# A lower bound from local energies: 6 electrons in 5 orbitals of ethynol with its C2–O bond stretched to 1.55 Å

Ethynol (C₂H₂O, SMILES C#CO, with its heavy atoms numbered from the left), with its C2–O bond stretched from 1.30 to 1.55 Å. Bond lengths in Å: C1–C2 1.20; C1–H4 1.05. We keep 6 electrons in 5 atom-centred combinations of RHF/6-31G orbitals, and freeze the other 16. They are 1 = sp(O), 2 = sp(C1→H4), 3 = s(H4), 4 = p(C1), 5 = p(C2). Only the Coulomb integrals (pp|qq) and the larger exchange integrals (pq|pq) are kept, and the mean field of the others is included in h. Off-diagonal elements of h that are smaller than 30 millihartree are dropped.

H = Σ h_pq E_pq + ½ Σ (pq|rs) (E_pq E_rs − δ_qr E_ps), where E_pq = a†_p↑ a_q↑ + a†_p↓ a_q↓. It is defined by these rounded integrals, in units of 10 millihartree, with h_pq = h_qp and (pq|rs) = (qp|rs) = (rs|pq). Any others are zero.
h11 = −251, h22 = −233, h33 = −172, h44 = −211, h55 = −189, h14 = −3, h15 = 8, h23 = −46, h45 = −19
(11|11) = 91, (11|22) = 16, (11|33) = 13, (11|44) = 18, (11|55) = 29, (22|22) = 84, (22|33) = 52, (22|44) = 64, (22|55) = 32, (33|33) = 85, (33|44) = 39, (33|55) = 21, (44|44) = 63, (44|55) = 35, (55|55) = 65
(24|24) = 9

Proved bounds are rounded outwards, and the gaps between them come from the printed numbers. Means, estimates and other approximate numbers below are rounded one at a time, so a list of them can miss its exact total in the last digit, and one that shows as zero may just be small. The bounds and gains that are used to compare choices come from unrounded coefficients, so a proof with rounded ones can differ from them. Choices that are combined are tuned again together, so their gains do not simply add.

The aim is to bound the lowest energy E with three up and three down electrons from below, using only a guess at the sizes of the ground state's amplitudes.

## A trial state

For an upper bound use a Gutzwiller state ψ. Start from the determinant with these molecular orbitals, given as unnormalized combinations of orbitals 1 to 5:
two electrons in each of (20, 0, 0, 1, −1), (0, 5, 4, 0, 0) and (0, 0, 0, 20, 17)
Expand it in occupations of the original orbitals, and multiply each term by g_p for every doubly occupied p, with g = (0.85, 0.85, 0.85, 0.55, 0.85).
Let z1 be the number of electrons in orbital 1 minus one, m1 its up electrons minus its down electrons, and so on. Summing exactly over the determinants of ψ gives, after rounding,
⟨z⟩ ≈ (0.99, 0.19, −0.19, −0.03, 0.04)
⟨z²⟩ ≈ (0.99, 0.44, 0.44, 0.32, 0.32)
The off-diagonal elements of h contribute −126.56 to its energy and the rest of H −805.68, both rounded up, so E ≤ −932.24.

## One square for each pair of determinants

Choose any positive number u_I for each determinant I. If H connects I and J by the element t, take the vector v = u_J |I⟩ ± u_I |J⟩, with the sign of t. The nonnegative operator |t| v v†/(u_I u_J) has that same element, and has |t| u_J/u_I and |t| u_I/u_J on its diagonal. Subtracting one of these for every such pair leaves a diagonal operator, with the values
e_I = H_II − Σ_J |H_IJ| u_J/u_I, summed over J ≠ I.
So E is at least the lowest of these local energies, which is Barta's inequality. The off-diagonal elements of H are the h_pq, for an electron that moves between p and q, and the exchange integrals (pq|pq), for two opposite spins that change places or a pair that moves. Measure the local energies from −830, the lowest H_II, and write a determinant by what each orbital holds.

Taking every u = 1 gives Gershgorin's bound.

The lowest local energies are those of these determinants, and of any with the same sum:
|2↑↓↑↓⟩: 0 − 2·46 − 2·19 − 8 − 3 = −141
|2↑↓↓↑⟩: 9 − 2·46 − 2·19 − 9 − 8 − 3 = −141
|220↑↓⟩: 13 − 2·46 − 2·19 − 8 − 3 = −128
So E ≥ −830 − 141 = −971. The mean local energy, weighted by u², is about 23.72.
That mean is the energy of u itself when the signs are ignored, so no choice of u can give a bound above it.

## Improving the guess

Raising u for a determinant raises its own local energy and lowers its neighbours'. So u should grow where the local energy is lowest. Take u to be a product of factors g^f, like a Jastrow factor, where each f is a simple function of the occupations. These are the families to try:
- each orbital's charge: z1, z2, z3, z4, z5
- Gutzwiller factors: z1², z2², z3², z4², z5²
- spins across the strong hops: m2 m3, m4 m5
- charges across the strong hops: z2 z3, z4 z5
- both ends of a strong hop charged: z2² z3², z4² z5²
- other pairs of charges: z1 z5, z2 z4, z2 z5, z3 z4, z3 z5
- other coupled spins: m1 m4, m1 m5, m2 m4
A family is promising if it accounts for much of the variation in the local energy. So each round shows the share of its variance, weighted by u², that a least-squares fit gains from the family. But the bound depends only on the lowest local energies, so a family helps only if it tells those determinants from their neighbours. The last column is the lowest local energy with that family added, when all the g are tuned to make it highest (computed, not proved). We take the best by that column, for up to four rounds. After each choice we tune the g with a preference for values near 1, round them, and then adjust them in steps of 0.01 to raise the bound. That preference, as well as the rounding, can leave the bound below the value in the table.

## Round 1

| family | share of the variance | lowest local energy |
| --- | --- | --- |
| each orbital's charge | 74% | −131.2 |
| Gutzwiller factors | 10% | −120.4 |
| spins across the strong hops | 10% | −126.9 |
| charges across the strong hops | 23% | −130.2 |
| both ends of a strong hop charged | 3% | −128.4 |
| other pairs of charges | 8% | −141.0 |
| other coupled spins | 1% | −134.1 |

Take Gutzwiller factors. Tuning, rounding and adjusting the g gives
u = 6.21^(z1²) · 0.96^(z2²) · 0.97^(z3²) · 0.97^(z4²) · 0.9^(z5²)

The lowest local energies are those of these determinants, and of any with the same sum, where the ratios are shown rounded:
|220↑↓⟩: 13 − 92·1.07388 − 38·0.87300 − 8·0.14493 − 3·0.15620 ≈ −120.60
|↑↓↑↓2⟩: 77 − 92·0.9312 − 8·6.9000 − 6·6.0237 − 19·1.0778 ≈ −120.49
|↑↑↓↓2⟩: 86 − 92·0.9312 − 8·6.9000 − 6·6.0237 − 19·1.0778 − 9·1.0000 ≈ −120.49
So E ≥ −830 − 120.6 = −950.6. The mean local energy, weighted by u², is about 26.99.

## Round 2

| family | share of the variance | lowest local energy |
| --- | --- | --- |
| each orbital's charge | 78% | −111.2 |
| spins across the strong hops | 4% | −120.4 |
| charges across the strong hops | 32% | −116.7 |
| both ends of a strong hop charged | 3% | −120.4 |
| other pairs of charges | 21% | −113.9 |
| other coupled spins | 1% | −120.4 |

Take each orbital's charge. Tuning, rounding and adjusting the g gives
u = 2.28^(z1²) · 0.93^(z2²) · 0.93^(z3²) · 0.89^(z4²) · 0.88^(z5²) · 2.69^(z1) · 0.84^(z2) · 0.73^(z3) · 0.74^(z4) · 0.83^(z5)

The lowest local energies are those of these determinants, and of any with the same sum, where the ratios are shown rounded:
|2↑↓↑↓⟩: 0 − 46·0.9952 − 46·0.7516 − 19·0.8785 − 19·0.6983 − 8·0.1191 − 3·0.1074 ≈ −111.59
|2↑↓↓↑⟩: 9 − 46·0.9952 − 46·0.7516 − 19·0.8785 − 19·0.6983 − 9·1.0000 − 8·0.1191 − 3·0.1074 ≈ −111.59
|22002⟩: 32 − 92·1.005 − 38·1.138 − 9·0.776 − 6·0.136 ≈ −111.50
So E ≥ −830 − 111.59 = −941.59. The mean local energy, weighted by u², is about −56.28.

## Round 3

| family | share of the variance | lowest local energy |
| --- | --- | --- |
| spins across the strong hops | 42% | −111.2 |
| charges across the strong hops | 52% | −108.1 |
| both ends of a strong hop charged | 18% | −111.2 |
| other pairs of charges | 53% | −105.0 |
| other coupled spins | 9% | −111.2 |

Take other pairs of charges. Tuning, rounding and adjusting the g gives
u = 2.31^(z1²) · 1.05^(z2²) · 0.79^(z3²) · 0.77^(z4²) · 0.91^(z5²) · 2.58^(z1) · 0.91^(z2) · 0.74^(z3) · 0.75^(z4) · 0.76^(z5) · 0.99^(z1 z5) · 1.63^(z2 z4) · 1.38^(z2 z5) · 1.81^(z3 z4) · 1.44^(z3 z5)

The lowest local energies are those of these determinants, and of any with the same sum, where the ratios are shown rounded:
|2↑↓↑↓⟩: 0 − 46·1.0201 − 46·0.6745 − 19·0.7029 − 19·0.6985 − 8·0.1160 − 3·0.0969 ≈ −105.80
|2↑↓↓↑⟩: 9 − 46·1.0201 − 46·0.6745 − 19·0.7029 − 19·0.6985 − 9·1.0000 − 8·0.1160 − 3·0.0969 ≈ −105.80
|↑202↓⟩: 118 − 92·1.0886 − 8·7.5216 − 3·11.4596 − 19·1.2744 − 8·0.5994 ≈ −105.71
So E ≥ −830 − 105.8 = −935.8. The mean local energy, weighted by u², is about −66.90.

## Round 4

| family | share of the variance | lowest local energy |
| --- | --- | --- |
| spins across the strong hops | 32% | −105.0 |
| charges across the strong hops | 0% | −105.0 |
| both ends of a strong hop charged | 1% | −105.0 |
| other coupled spins | 8% | −105.0 |

None of these beats the previous table's best by more than 2 millihartree, so stop.

## Where the slack is

The bound is about 3.56 below the upper bound. In ψ the squares account for 2.04 of that, and local energies above the lowest for 1.51. Rounding accounts for the remaining 0.01. A perfect u would give about −932.62 (computed, not proved), which is the lowest energy if every off-diagonal element of H is made negative. That is E itself, to these digits, so the fermions' signs cost nothing here.

## Result

So −935.80 ≤ E ≤ −932.24 is proved for this Hamiltonian. The window is 3.56 wide (about 36 millihartree). Diagonalizing in floating point gives E ≈ −932.62, which isn't part of the proof.

# The same method for one C–H σ bond and one C–N π bond of the molecule CC1=NC(C)C1 with its C4–C5 bond stretched to 2.00 Å

The molecule C₅H₉N (SMILES CC1=NC(C)C1, with its heavy atoms numbered from the left), with its C4–C5 bond stretched from 1.51 to 2.00 Å. Bond lengths in Å: C2–N 1.28; C1–H7 1.09. We keep 4 electrons in 4 atom-centred combinations of RHF/6-31G* orbitals, and freeze the other 42. They are 1 = sp(C1→H7), 2 = s(H7), 3 = p(C2), 4 = p(N). Only the Coulomb integrals (pp|qq) are kept, and the mean field of the others is included in h. Off-diagonal elements of h that are smaller than 30 millihartree are dropped.

H = Σ h_pq E_pq + ½ Σ (pq|rs) (E_pq E_rs − δ_qr E_ps), where E_pq = a†_p↑ a_q↑ + a†_p↓ a_q↓. It is defined by these rounded integrals, in units of 10 millihartree, with h_pq = h_qp and (pq|rs) = (qp|rs) = (rs|pq). Any others are zero.
h11 = −144, h22 = −124, h33 = −124, h44 = −120, h12 = −40, h13 = 10, h34 = −18
(11|11) = 79, (11|22) = 49, (11|33) = 30, (11|44) = 20, (22|22) = 82, (22|33) = 23, (22|44) = 16, (33|33) = 62, (33|44) = 36, (44|44) = 70

The aim is to bound the lowest energy E with two up and two down electrons from below, using only a guess at the sizes of the ground state's amplitudes.

## A trial state

For an upper bound use a Gutzwiller state ψ. Start from the determinant with these molecular orbitals, given as unnormalized combinations of orbitals 1 to 4:
two electrons in each of (49, 50, −5, 2) and (−1, 2, 29, 50)
Expand it in occupations of the original orbitals, and multiply each term by g_p for every doubly occupied p, with g = (0.95, 0.7, 0.95, 0.45).
Summing exactly over the determinants of ψ gives, after rounding,
⟨z⟩ ≈ (0.10, −0.10, −0.10, 0.10)
⟨z²⟩ ≈ (0.41, 0.41, 0.32, 0.31)
The off-diagonal elements of h contribute −112.438 to its energy and the rest of H −317.525, both rounded up, so E ≤ −429.96.

## One square for each pair of determinants

The off-diagonal elements of H are the h_pq, for an electron that moves between p and q. Measure the local energies from −338, the lowest H_II, and write a determinant by what each orbital holds.

Taking every u = 1 gives Gershgorin's bound.

The lowest local energies are those of these determinants, and of any with the same sum:
|↑↓↓↑⟩: 0 − 2·40 − 2·18 − 2·10 = −136
|↑↓↑↓⟩: 0 − 2·40 − 2·18 = −116
|20↑↓⟩: 21 − 2·40 − 2·18 − 10 = −105
So E ≥ −338 − 136 = −474. The mean local energy, weighted by u², is about −46.42.

## Improving the guess

Take u to be a product of factors g^f, like a Jastrow factor, where each f is a simple function of the occupations. These are the families to try:
- each orbital's charge: z1, z2, z3, z4
- Gutzwiller factors: z1², z2², z3², z4²
- spins across the strong hops: m1 m2, m3 m4
- charges across the strong hops: z1 z2, z3 z4
- both ends of a strong hop charged: z1² z2², z3² z4²
- other pairs of charges: z1 z3, z1 z4, z2 z3, z2 z4
- other coupled spins: m1 m3
The last column is the lowest local energy with that family added, when all the g are tuned to make it highest (computed, not proved).

## Round 1

| family | share of the variance | lowest local energy |
| --- | --- | --- |
| each orbital's charge | 3% | −136.0 |
| Gutzwiller factors | 20% | −117.9 |
| spins across the strong hops | 38% | −115.0 |
| charges across the strong hops | 44% | −120.6 |
| both ends of a strong hop charged | 1% | −120.6 |
| other pairs of charges | 81% | −122.0 |
| other coupled spins | 1% | −125.6 |

Take spins across the strong hops. Tuning, rounding and adjusting the g gives
u = 0.9^(m1 m2) · 0.8^(m3 m4)

The lowest local energies are those of these determinants, and of any with the same sum, where the ratios are shown rounded:
|↑↓↓↑⟩: 0 − 80·0.90 − 36·0.80 − 20·0.72 ≈ −115.20
|↑↓02⟩: 21 − 90·0.90 − 36·1.25 ≈ −105.00
|2002⟩: 39 − 80·1.1111 − 36·1.2500 − 20·1.0000 ≈ −114.89
So E ≥ −338 − 115.2 = −453.2. The mean local energy, weighted by u², is about −56.75.

## Round 2

| family | share of the variance | lowest local energy |
| --- | --- | --- |
| each orbital's charge | 3% | −106.8 |
| Gutzwiller factors | 2% | −108.3 |
| charges across the strong hops | 41% | −102.7 |
| both ends of a strong hop charged | 0% | −102.7 |
| other pairs of charges | 56% | −101.2 |
| other coupled spins | 0% | −111.8 |

Take other pairs of charges. Tuning, rounding and adjusting the g gives
u = 0.86^(m1 m2) · 0.73^(m3 m4) · 2.22^(z1 z3) · 2.27^(z1 z4) · 2.25^(z2 z3) · 2.13^(z2 z4)

The lowest local energies are those of these determinants, and of any with the same sum, where the ratios are shown rounded:
|20↑↓⟩: 21 − 80·1.1628 − 18·0.7885 − 18·0.6758 − 10·0.3244 ≈ −101.63
|↑↓02⟩: 21 − 36·1.370 − 40·0.929 − 40·0.796 − 10·0.379 ≈ −101.11
|2002⟩: 39 − 80·1.0765 − 36·1.2682 − 20·0.4347 ≈ −101.47
So E ≥ −338 − 101.63 = −439.63. The mean local energy, weighted by u², is about −85.35.

## Round 3

| family | share of the variance | lowest local energy |
| --- | --- | --- |
| each orbital's charge | 15% | −95.4 |
| Gutzwiller factors | 10% | −98.8 |
| charges across the strong hops | 10% | −98.8 |
| both ends of a strong hop charged | 10% | −98.7 |
| other coupled spins | 0% | −100.5 |

Take each orbital's charge. Tuning, rounding and adjusting the g gives
u = 0.82^(m1 m2) · 0.68^(m3 m4) · 2.2^(z1 z3) · 1.93^(z1 z4) · 2.65^(z2 z3) · 2.21^(z2 z4) · 0.97^(z1) · 0.87^(z2) · 1.01^(z3) · 1.19^(z4)

The lowest local energies are those of these determinants, and of any with the same sum, where the ratios are shown rounded:
|↑↓↓↑⟩: 0 − 40·0.9143 − 40·0.7355 − 18·0.8012 − 18·0.5771 − 10·0.2639 − 10·0.2434 ≈ −95.87
|2002⟩: 39 − 80·1.0398 − 36·1.1865 − 20·0.4479 ≈ −95.86
|0202⟩: 66 − 80·1.4303 − 36·1.3130 ≈ −95.69
So E ≥ −338 − 95.88 = −433.88. The mean local energy, weighted by u², is about −87.53.

## Round 4

| family | share of the variance | lowest local energy |
| --- | --- | --- |
| Gutzwiller factors | 20% | −92.9 |
| charges across the strong hops | 20% | −92.9 |
| both ends of a strong hop charged | 20% | −92.8 |
| other coupled spins | 0% | −93.8 |

Take both ends of a strong hop charged. Tuning, rounding and adjusting the g gives
u = 0.42^(m1 m2) · 0.39^(m3 m4) · 1.33^(z1 z3) · 1.74^(z1 z4) · 1.55^(z2 z3) · 1.97^(z2 z4) · 0.96^(z1) · 0.86^(z2) · 1.01^(z3) · 1.2^(z4) · 1.95^(z1² z2²) · 1.72^(z3² z4²)

The lowest local energies are those of these determinants, and of any with the same sum, where the ratios are shown rounded:
|↑↓↓↑⟩: 0 − 40·0.9142 − 40·0.7337 − 18·0.7970 − 18·0.5646 − 10·0.1296 − 10·0.1171 ≈ −92.89
|2002⟩: 39 − 80·1.06263 − 36·1.21894 − 20·0.15469 ≈ −92.99
|0202⟩: 66 − 80·1.4030 − 36·1.2915 ≈ −92.73
So E ≥ −338 − 92.99 = −430.99. The mean local energy, weighted by u², is about −91.70.

## Where the slack is

The bound is about 1.03 below the upper bound. In ψ the squares account for 0.08 of that, and local energies above the lowest for 0.94. Rounding accounts for the remaining 0.01. A perfect u would make all the local energies equal, and give about −430.01 (computed, not proved), which is the lowest energy if every off-diagonal element of H is made negative. That is E itself, to these digits, so the fermions' signs cost nothing here.

## Result

So −430.99 ≤ E ≤ −429.96 is proved for this Hamiltonian. The window is 1.03 wide (about 10 millihartree). Diagonalizing in floating point gives E ≈ −430.01, which isn't part of the proof.

# The same method for 7 electrons in 5 orbitals of the methylperoxyl radical with its C–O2 bond stretched to 1.65 Å

The methylperoxyl radical (CH₃O₂, SMILES CO[O], with its heavy atoms numbered from the left), with its C–O2 bond stretched from 1.41 to 1.65 Å. Its heavy atoms lie in the xy plane. Bond lengths in Å: O2–O3 1.30. We keep 7 electrons in 5 atom-centred combinations of ROHF/cc-pVDZ orbitals of the doublet, and freeze the other 18. They are 1 = pz(O2), 2 = pz(O3), 3 = p(O3), 4 = sp(C→O2), 5 = sp(O2→C). Only the Coulomb integrals (pp|qq) and the larger exchange integrals (pq|pq) are kept, and the mean field of the others is included in h.

H = Σ h_pq E_pq + ½ Σ (pq|rs) (E_pq E_rs − δ_qr E_ps), where E_pq = a†_p↑ a_q↑ + a†_p↓ a_q↓. It is defined by these rounded integrals, in units of 10 millihartree, with h_pq = h_qp and (pq|rs) = (qp|rs) = (rs|pq). Any others are zero.
h11 = −359, h22 = −347, h33 = −345, h44 = −231, h55 = −390, h12 = −12, h35 = −10, h45 = −30
(11|11) = 79, (11|22) = 36, (11|33) = 36, (11|44) = 36, (11|55) = 76, (22|22) = 83, (22|33) = 73, (22|44) = 23, (22|55) = 35, (33|33) = 81, (33|44) = 24, (33|55) = 36, (44|44) = 69, (44|55) = 45, (55|55) = 98
(15|15) = 7, (23|23) = 4

The aim is to bound the lowest energy E with four up and three down electrons from below, using only a guess at the sizes of the ground state's amplitudes.

## A trial state

For an upper bound use a Gutzwiller state ψ. Start from the determinant with these molecular orbitals, given as unnormalized combinations of orbitals 1 to 5:
two electrons in each of (5, 2, 0, 0, 0), (0, 0, 20, −2, 1) and (0, 0, 0, 3, 4)
one up electron in (−2, 5, 0, 0, 0)
Expand it in occupations of the original orbitals, and multiply each term by g_p for every doubly occupied p, with g = (0.95, 0.95, 0.8, 0.6, 0.9).
Summing exactly over the determinants of ψ gives, after rounding,
⟨z⟩ ≈ (0.86, 0.14, 0.97, −0.32, 0.35)
⟨z²⟩ ≈ (0.86, 0.14, 0.97, 0.44, 0.46)
The off-diagonal elements of h contribute −64.48 to its energy and the rest of H −1408.28, both rounded up, so E ≤ −1472.76.

## One square for each pair of determinants

The off-diagonal elements of H are the h_pq, for an electron that moves between p and q, and the exchange integrals (pq|pq), for two opposite spins that change places or a pair that moves. Measure the local energies from −1425, the lowest H_II, and write a determinant by what each orbital holds.

Taking every u = 1 gives Gershgorin's bound.

The lowest local energies are those of these determinants, and of any with the same sum:
|22↑↑↓⟩: 5 − 2·30 − 2·10 = −75
|2↑2↑↓⟩: 7 − 2·30 − 12 − 10 = −75
|22↑02⟩: 8 − 2·30 − 10 = −62
So E ≥ −1425 − 75 = −1500. The mean local energy, weighted by u², is about −2.34.

## Improving the guess

Take u to be a product of factors g^f, like a Jastrow factor, where each f is a simple function of the occupations. These are the families to try:
- each orbital's charge: z1, z2, z3, z4, z5
- Gutzwiller factors: z1², z2², z3², z4², z5²
- each orbital's spin: m1, m2, m3, m4, m5
- spins across the strong hops: m1 m2, m3 m5, m4 m5
- charges across the strong hops: z1 z2, z3 z5, z4 z5
- both ends of a strong hop charged: z1² z2², z3² z5², z4² z5²
- other pairs of charges: z1 z3, z1 z4, z1 z5, z2 z3, z2 z5
- other coupled spins: m1 m5, m2 m3
The last column is the lowest local energy with that family added, when all the g are tuned to make it highest (computed, not proved).

## Round 1

| family | share of the variance | lowest local energy |
| --- | --- | --- |
| each orbital's charge | 51% | −75.0 |
| Gutzwiller factors | 38% | −65.9 |
| each orbital's spin | 2% | −71.5 |
| spins across the strong hops | 14% | −68.3 |
| charges across the strong hops | 46% | −69.3 |
| both ends of a strong hop charged | 23% | −69.1 |
| other pairs of charges | 40% | −75.0 |
| other coupled spins | 1% | −75.0 |

Take Gutzwiller factors. Tuning, rounding and adjusting the g gives
u = 1.35^(z1²) · 0.73^(z2²) · 0.83^(z3²) · 1.03^(z4²) · 0.9^(z5²)

The lowest local energies are those of these determinants, and of any with the same sum, where the ratios are shown rounded:
|2↑2↑↓⟩: 7 − 60·0.927 − 10·1.084 − 12·0.541 ≈ −65.95
|22↑02⟩: 8 − 60·1.07875 − 10·0.92222 ≈ −65.95
|↑2202⟩: 21 − 60·1.07875 − 12·1.84932 ≈ −65.92
So E ≥ −1425 − 65.96 = −1490.96. The mean local energy, weighted by u², is about −0.55.

## Round 2

| family | share of the variance | lowest local energy |
| --- | --- | --- |
| each orbital's charge | 34% | −57.2 |
| each orbital's spin | 2% | −65.4 |
| spins across the strong hops | 6% | −62.9 |
| charges across the strong hops | 38% | −61.5 |
| both ends of a strong hop charged | 1% | −61.7 |
| other pairs of charges | 28% | −57.3 |
| other coupled spins | 1% | −65.9 |

Take each orbital's charge. Tuning, rounding and adjusting the g gives
u = 1.1^(z1²) · 0.91^(z2²) · 0.58^(z3²) · 0.88^(z4²) · 0.89^(z5²) · 1.79^(z1) · 1.05^(z2) · 1.39^(z3) · 0.52^(z4) · 0.75^(z5)

The lowest local energies are those of these determinants, and of any with the same sum, where the ratios are shown rounded:
|↑2↑↓2⟩: 0 − 12·2.0607 − 30·0.6855 − 10·1.2078 ≈ −57.37
|22↑↑↓⟩: 5 − 30·1.12962 − 30·0.54302 − 10·0.95669 − 10·0.27853 ≈ −57.53
|2↑220⟩: 81 − 60·1.8416 − 20·1.0453 − 12·0.4853 − 7·0.1756 ≈ −57.45
So E ≥ −1425 − 57.54 = −1482.54. The mean local energy, weighted by u², is about −23.88.

## Round 3

| family | share of the variance | lowest local energy |
| --- | --- | --- |
| each orbital's spin | 23% | −56.6 |
| spins across the strong hops | 27% | −53.8 |
| charges across the strong hops | 50% | −53.7 |
| both ends of a strong hop charged | 29% | −53.5 |
| other pairs of charges | 58% | −51.1 |
| other coupled spins | 2% | −57.2 |

Take other pairs of charges. Tuning, rounding and adjusting the g gives
u = 1.08^(z1²) · 0.87^(z2²) · 0.46^(z3²) · 0.99^(z4²) · 0.78^(z5²) · 1.23^(z1) · 1.43^(z2) · 3.23^(z3) · 0.33^(z4) · 0.52^(z5) · 0.69^(z1 z3) · 1.36^(z1 z4) · 1.2^(z1 z5) · 0.31^(z2 z3) · 1.05^(z2 z5)

The lowest local energies are those of these determinants, and of any with the same sum, where the ratios are shown rounded:
|22↑↑↓⟩: 5 − 30·1.1273 − 30·0.5289 − 10·0.3783 − 10·0.3403 ≈ −51.87
|2↑202⟩: 10 − 60·0.9314 − 12·0.5007 ≈ −51.89
|↑2220⟩: 141 − 60·2.1426 − 12·2.8282 − 20·1.5198 ≈ −51.89
So E ≥ −1425 − 51.9 = −1476.9. The mean local energy, weighted by u², is about −27.68.

## Round 4

| family | share of the variance | lowest local energy |
| --- | --- | --- |
| each orbital's spin | 18% | −50.6 |
| spins across the strong hops | 28% | −48.6 |
| charges across the strong hops | 0% | −51.1 |
| both ends of a strong hop charged | 1% | −48.6 |
| other coupled spins | 1% | −51.1 |

Take spins across the strong hops. Tuning, rounding and adjusting the g gives
u = 0.99^(z1²) · 0.64^(z3²) · 1.34^(z4²) · 1.32^(z5²) · 1.22^(z1) · 1.22^(z2) · 3.12^(z3) · 0.36^(z4) · 0.59^(z5) · 0.84^(z1 z3) · 1.15^(z1 z4) · 1.03^(z1 z5) · 0.34^(z2 z3) · 1.06^(z2 z5) · 0.93^(m3 m5) · 0.43^(m4 m5)

The lowest local energies are those of these determinants, and of any with the same sum, where the ratios are shown rounded:
|↑2↑↓2⟩: 0 − 10·1.91 − 30·0.63 − 12·0.96 ≈ −49.52
|22↑02⟩: 8 − 30·0.9086 − 30·0.7859 − 10·0.6707 ≈ −49.54
|2↑202⟩: 10 − 60·0.8957 − 12·0.4839 ≈ −49.55
So E ≥ −1425 − 49.55 = −1474.55. The mean local energy, weighted by u², is about −33.90.

## Where the slack is

The bound is about 1.79 below the upper bound. In ψ the squares account for 0.85 of that, and local energies above the lowest for 0.93. Rounding accounts for the remaining 0.01. A perfect u would give about −1473.28 (computed, not proved), which is the lowest energy if every off-diagonal element of H is made negative. The rest of the way to E is the price of ignoring the signs, which can't all be favourable around every loop of moves.

## Result

So −1474.55 ≤ E ≤ −1472.76 is proved for this Hamiltonian. The window is 1.79 wide (about 18 millihartree). Diagonalizing in floating point gives E ≈ −1473.27, which isn't part of the proof.